Orientation of bromotrifluorosilane in 30 kV/cm and 80 GW/cm²

Treat bromotrifluorosilane (SMILES F[Si](F)(F)Br) as a rigid symmetric top with B = 1.496 GHz. A static field of 30 kV/cm acts on its dipole of 1.12 D, and a nonresonant laser of 80 GW/cm², polarized along that field, acts on its polarizability anisotropy of 1.8 Å³ (B3LYP/def2-SVPD). The coupling is 0.5034 GHz per D·kV/cm and 0.3163 GHz per Å³·GW/cm². In units of B, rounded, with constants dropped and nuclear spin ignored,

H = J² − 11.3 cos θ − 30.4 cos²θ,

where θ is the angle between axis and field. The angular momentum J has projection M = 2 on the field and K = −1 on the axis. Bound the lowest energy E in this sector, and its ⟨cos θ⟩. All claims are about this model, not about experiment.

Bounds, including derived ones and the tabulated min U and max U, are rounded outwards (lower ones down, upper ones up). Slacks come from the printed numbers.

Put c = cos θ and write the state's θ dependence as (1 − c)^(3/2)(1 + c)^(1/2)f(c). Then H takes f to −(1 − c²)f″ + (2 + 6c)f′ + (6 − 11.3c − 30.4c²)f. Dropping the derivatives gives E ≥ −35.70, from c = 1. The field-free state f = 1 has ⟨c⟩ = −1/3 and ⟨c²⟩ = 5/21, so E ≤ 2.529.

For f = exp(∫W dc) the local energy is

U = 6 − 11.3c − 30.4c² + (2 + 6c)W − (1 − c²)(W′ + W²),

and Barta's inequalities put E between its least and greatest values on [−1, 1]. The least is concave in W, so finding a good polynomial W is a convex problem.

W = 2 gives U = 6 + 0.7c − 26.4c², with minima −21.1 at c = −1 and −19.7 at c = 1.

W = 1.4 + 4.2c gives U = 2.64 − 6.26c − 16.68c² + 11.76c³ + 17.64c⁴, with minima −2.24 at c = −0.91 and −2.31 at c = 0.58.

W = 1.5 + 4.3c − c² gives U = 2.45 − 4.6c − 15.54c² + 13.5c³ + 14.49c⁴ − 8.6c⁵ + c⁶, with minima −1.76 at c = −0.77 and −1.75 at c = 0.63.

In the table, Ritz's upper bound uses a polynomial f of one degree more than W. Degree 25 gives E ≤ −0.42833853, which is 2.96 below the field-free state's energy. Slack is the distance from min U up to that bound, relative to 2.96. The moments are those of the dual optimum, an uncertified distribution on the lowest points of U.

degree of W | min U | slack | max U | Ritz | ⟨c⟩ | ⟨c²⟩ | time
0 | −22 | 729% | 6.1 | 1.7 | −0.333 | 1.000 | 30 ms
1 | −2.4 | 67% | 9.1 | 0.09 | 0.369 | 0.411 | 50 ms
2 | −1.8 | 46% | 2.8 | 0.09 | −0.219 | 0.503 | 60 ms
3 | −1.27 | 28% | 2.2 | −0.32 | 0.125 | 0.422 | 80 ms
5 | −0.70 | 9.2% | 4.6 | −0.4251 | 0.153 | 0.398 | 100 ms
7 | −0.54 | 3.8% | 0.41 | −0.428309 | 0.028 | 0.412 | 200 ms
10 | −0.448 | 0.66% | −0.24 | −0.42833852 | 0.131 | 0.387 | 300 ms

The state of degree 25 has ⟨c⟩ = 0.109 and ⟨c²⟩ = 0.388. Altogether −0.448 ≤ E ≤ −0.42833853, or about −0.6408 GHz for bromotrifluorosilane. Ritz's bound is at least as close as Barta's in every row. The constant W = 11.3/6 would make U flat, and the bound exact, if the cos²θ coupling were W² ≈ 3.55 in place of 30.4.

E is concave in the coupling x = 11.3 of cos θ, with slope −⟨cos θ⟩. Lower bounds on either side (each from its own W), with the Ritz bound at x (rounded up), therefore enclose the slope. W of degree 0 gives E ≥ −32 at x = −18.7 and E ≥ −20 at 41.3, so (−32)/30 ≤ ⟨cos θ⟩ ≤ (20)/30, or −1.1 ≤ ⟨cos θ⟩ ≤ 0.7 (one side is trivial). W of degree 1 gives E ≥ −24 at x = −18.7 and E ≥ −20 at 41.3, so (−24)/30 ≤ ⟨cos θ⟩ ≤ (20)/30, or −0.8 ≤ ⟨cos θ⟩ ≤ 0.7. W of degree 10 gives E ≥ −0.446 at x = 11 and E ≥ −0.51 at 11.6, so (−0.446 + 0.428)/0.3 ≤ ⟨cos θ⟩ ≤ (−0.428 + 0.51)/0.3, or −0.06 ≤ ⟨cos θ⟩ ≤ 0.28. The mean dipole of bromotrifluorosilane along the field is between −0.07 and 0.32 D.

Gaps and ratios use the printed bounds unless stated. Intermediate decimals and uncertified values are each rounded from full precision. The final lower bound is the table's at degree 10.